Sums of squares for a spin-½ chain with XIZ, ZXX and YY terms

Each site n ∈ ℤ has a spin ½, with Pauli matrices Xₙ, Yₙ, Zₙ, and

H = Σₙ [−XₙZₙ₊₂ − ZₙXₙ₊₁Xₙ₊₂ + 0.5 YₙYₙ₊₁].

Bound the ground-state energy per site, e, by writing H as a constant plus squares.

Bounds are rounded outwards (lower ones down, upper ones up). Gaps come from the printed numbers.

Term by term, e ≥ −2.5. Anticommuting terms do better, with a term shared among its translates where that helps: (−0.5X₁Z₃ + 0.5Y₂Y₃ − 0.5X₃Z₅)² = 0.75 and (−(1/3)Z₁X₂X₃ − (1/3)Z₂X₃X₄ − (1/3)Z₃X₄X₅)² = 1/3, so e ≥ −√0.75 − √(1/3) ≥ −1.444.

A square A†A has a nonnegative mean, and a Pauli string's lies in [−1, 1]. Write ≃ for equality once summed over translates.
A = 12 − 3iY₁Z₂ + 7Y₃Y₄ − 9X₁Z₃ − 9X₃Z₅ + 3Z₃X₄X₅ has A†A = 373 + 168Y₃Y₄ − 216X₁Z₃ − 216X₃Z₅ − 54Z₁Z₂Z₃ + 42X₃Z₄X₅ − 54Y₃X₄Y₅ + 72Z₃X₄X₅ − 54X₁X₄X₅ ≃ 373 + 168Y₁Y₂ − 432X₁Z₃ + 42X₁Z₂X₃ − 54Y₁X₂Y₃ + 72Z₁X₂X₃ − 54Z₁Z₂Z₃ − 54X₁X₄X₅.
B = 12 − iY₁Z₂ + iY₂Z₃ + 3Y₃Y₄ − 4X₁Z₃ − 5Z₁X₂X₃ − 6Z₂X₃X₄ − 4Z₃X₄X₅ has B†B = 248 + 72Y₃Y₄ − 96X₁Z₃ + 40Y₁X₂Y₃ − 120Z₁X₂X₃ − 8Z₁Z₂Z₃ − 6Y₂X₃Y₄ − 144Z₂X₃X₄ + 36Z₂Z₃Z₄ − 24X₃Z₄X₅ − 96Z₃X₄X₅ + 32X₁X₄X₅ ≃ 248 + 72Y₁Y₂ − 96X₁Z₃ − 24X₁Z₂X₃ + 34Y₁X₂Y₃ − 360Z₁X₂X₃ + 28Z₁Z₂Z₃ + 32X₁X₄X₅.
The summand of H is then ≃ 0.00163 A†A + 0.0031 B†B − 1.37679 + 0.00296 Y₁Y₂ + 0.00176 X₁Z₃ + 0.00594 X₁Z₂X₃ − 0.01738 Y₁X₂Y₃ − 0.00136 Z₁X₂X₃ + 0.00122 Z₁Z₂Z₃ − 0.01118 X₁X₄X₅, so e ≥ −1.41859, after subtracting the sizes of the leftover strings.

Matrix-product states of bond dimension χ give e ≤ −1.006 (χ = 2), −1.141 (χ = 4), −1.159 (χ = 8) and −1.162 (χ = 16 to 32). From its unrounded means, the best has ⟨A†A⟩ = 70.6 and ⟨B†B⟩ = 34.98. With their weights these contribute 0.115 + 0.108 = 0.223 to its excess of about 0.257 over −1.41859, and the leftover strings the rest. The best product state found has −0.870, which puts the correlation energy at about 0.292. Gaps to −1.162 below are fractions of that.

A semidefinite program finds the best squares built from all strings, of limited length, in a window of sites, with leftover terms of H bounded by their size:

most factors | most sites spanned | window | strings | e ≥ | gap | time
1 | 1 | 4 | 13 | −2.5 | 458% | 0.02 s
1 | 1 | 12 | 37 | −2.5 | 458% | 0.03 s
2 | 2 | 4 | 40 | −1.540 | 129% | 0.04 s
2 | 2 | 10 | 112 | −1.533 | 127% | 0.4 s
2 | 3 | 6 | 100 | −1.365 | 70% | 0.3 s
3 | 3 | 4 | 112 | −1.430 | 92% | 0.2 s
3 | 3 | 6 | 208 | −1.277 | 39% | 3 s
2 | 3 | 10 | 184 | −1.350 | 64% | 3 s

So −1.277 ≤ e ≤ −1.162. The lower bound comes from the row (3, 3, 6), by a separate certificate that is not printed. The row (2, 3, 6) falls from −1.365 to −1.446 when the squares may not use Xₙ anywhere, −1.427 without ZₙXₙ₊₂, −1.425 without ZₙXₙ₊₁, −1.402 without XₙYₙ₊₂, −1.398 without ZₙYₙ₊₁, −1.384 without Zₙ, −1.374 without YₙZₙ₊₂ and −1.369 without YₙXₙ₊₁. Other strings, which it uses no more than these, were not tested.

uncertified mean | best row's optimum | trial state
XₙZₙ₊₂ | 0.622 | 0.534
ZₙXₙ₊₁Xₙ₊₂ | 0.527 | 0.461
YₙYₙ₊₁ | −0.256 | −0.334
XₙZₙ₊₁Xₙ₊₂ | −0.152 | −0.127
YₙXₙ₊₁Yₙ₊₂ | 0.338 | 0.303
ZₙZₙ₊₁Zₙ₊₂ | 0.192 | 0.260
XₙXₙ₊₃Xₙ₊₄ | 0.413 | 0.240